One electron in Si₂H₂²⁹⁺, with neighbouring nuclei 0.8 bohr apart

Nuclei of charges 14, 1, 14 and 1 are fixed in order round a square of side 0.8 bohr. In atomic units and in the continuum, an electron has h = −∇²/2 − Σ Zₖ/rₖ. Bound its lowest level E.

Final and intermediate bounds are rounded outwards (lower ones down, upper ones up), with their coefficients rounded in the safe direction and distances between nuclei down. Gaps come from the printed bounds.

1. The united atom. With kinetic shares 7/15, 1/30, 7/15, 1/30, h is an average of atoms of charge 30, so E ≥ −30²/2 = −450.

2. A ball around each nucleus. For any vector field F, −∇² ≥ div F − F². Take F outward, of size Z(1 − x²) with x = r/a, in disjoint balls of radius a, and zero outside. In a ball that leaves the potential −W, with W ≤ Z²(1 − x²)²/2 + 2Zx/a + Σ Zₖ/(dₖ − ax), summed over the other nuclei at distances dₖ. That sum is convex, so it lies below its chord. The resulting quartic is convex for x ≥ 0.6, and below that x² − x⁴/2 ≥ 0.82x². Outside the balls the attraction is harmonic, so it peaks on a surface, where it's below W. Hence E ≥ −max W.
Nuclei 1 and 3, a = 0.56: the chord runs from 2/0.8 + 14/1.131 ≤ 14.88 to 2/0.24 + 14/0.571 ≤ 32.86, so
W ≤ 112.88 + 67.98x − 196x² + 98x⁴ ≤ max(112.88 + 67.98²/(4·160.72), 82.86) ≤ 120.1.
Nuclei 2 and 4, a = 0.24: the chord runs from 28/0.8 + 1/1.131 ≤ 35.89 to 28/0.56 + 1/0.891 ≤ 51.13, so
W ≤ 36.39 + 23.58x − x² + x⁴/2 ≤ max(36.39 + 0.6·23.58 − 0.36·0.82, 59.47) ≤ 59.5.
So E ≥ −120.1.

3. A trial state. Put e^(−s) at nucleus 1, with s = 14r. Its kinetic energy is (1/2)·14², and its potential is 14·v(s), with v = 1/s − (1/s + 1)e^(−2s).
Charge 14 at the centre: v = 1.
Charge 2 at distance 0.8: s = 11.2 and v ≥ 0.089285.
Charge 14 at distance 0.8√2: s ≤ 15.840 and v ≥ 0.063131.
So E ≤ (1/2)·14² − 14·(14 + 2·0.089285 + 14·0.063131) ≤ −112.8.

Result: −120.1 ≤ E ≤ −112.8. Relative to the trial state's total binding, 112.8, the gaps are 299% (united atom) and 6.5% (balls). The nuclei repel by 56/0.8 + 197/(0.8√2) ≥ 244.1, so the total is at least 124, above the −98 of separated nuclei.

Second case. Nuclei of charges 14, 1, 14 and 1 are fixed in order round a square of side 2 bohr.

1. The united atom. As in the last case.

2. A ball around each nucleus.
Nuclei 1 and 3, a = 1.3: the chord runs from 2/2 + 14/2.828 ≤ 5.951 to 2/0.7 + 14/1.528 ≤ 12.02, so
W ≤ 103.951 + 27.61x − 196x² + 98x⁴ ≤ max(103.951 + 27.61²/(4·160.72), 33.561) ≤ 105.2.
Nuclei 2 and 4, a = 0.7: the chord runs from 28/2 + 1/2.828 ≤ 14.36 to 28/1.3 + 1/2.128 ≤ 22.01, so
W ≤ 14.86 + 10.51x − x² + x⁴/2 ≤ max(14.86 + 0.6·10.51 − 0.36·0.82, 24.87) ≤ 24.9.
So E ≥ −105.2.

3. A trial state. Put e^(−s) at nucleus 1, with s = 14r. Its kinetic energy is (1/2)·14², and its potential is 14·v(s), with v = 1/s − (1/s + 1)e^(−2s).
Charge 14 at the centre: v = 1.
Charge 2 at distance 2: s = 28 and v ≥ 0.035714.
Charge 14 at distance 2√2: s ≤ 39.598 and v ≥ 0.025253.
So E ≤ (1/2)·14² − 14·(14 + 2·0.035714 + 14·0.025253) ≤ −103.9.

Result: −105.2 ≤ E ≤ −103.9. Relative to the trial state's total binding, 103.9, the gaps are 333% (united atom) and 1.3% (balls). The nuclei repel by 56/2 + 197/(2√2) ≥ 97.6, so the total is at least −7.6, above the −98 of separated nuclei.

Third case. Nuclei of charges 14, 1, 14 and 1 are fixed in order round a square of side 3 bohr.

1. The united atom. As in the last case.

2. A ball around each nucleus.
Nuclei 1 and 3, a = 1.95: the chord runs from 2/3 + 14/4.242 ≤ 3.967 to 2/1.05 + 14/2.292 ≤ 8.013, so
W ≤ 101.967 + 18.41x − 196x² + 98x⁴ ≤ max(101.967 + 18.41²/(4·160.72), 22.377) ≤ 102.5.
Nuclei 2 and 4, a = 1.05: the chord runs from 28/3 + 1/4.242 ≤ 9.570 to 28/1.95 + 1/3.192 ≤ 14.68, so
W ≤ 10.07 + 7.015x − x² + x⁴/2 ≤ max(10.07 + 0.6·7.015 − 0.36·0.82, 16.585) ≤ 16.6.
So E ≥ −102.5.

3. A trial state. Put e^(−s) at nucleus 1, with s = 14r. Its kinetic energy is (1/2)·14², and its potential is 14·v(s), with v = 1/s − (1/s + 1)e^(−2s).
Charge 14 at the centre: v = 1.
Charge 2 at distance 3: s = 42 and v ≥ 0.023809.
Charge 14 at distance 3√2: s ≤ 59.397 and v ≥ 0.016835.
So E ≤ (1/2)·14² − 14·(14 + 2·0.023809 + 14·0.016835) ≤ −101.9.

Result: −102.5 ≤ E ≤ −101.9. Relative to the trial state's total binding, 101.9, the gaps are 342% (united atom) and 0.59% (balls). A Gaussian basis gives −102.0 (uncertified), 0.5 above the lower bound and 0.1 below the upper. The nuclei repel by 56/3 + 197/(3√2) ≥ 65.1, so the total is at least −37.4, above the −98 of separated nuclei.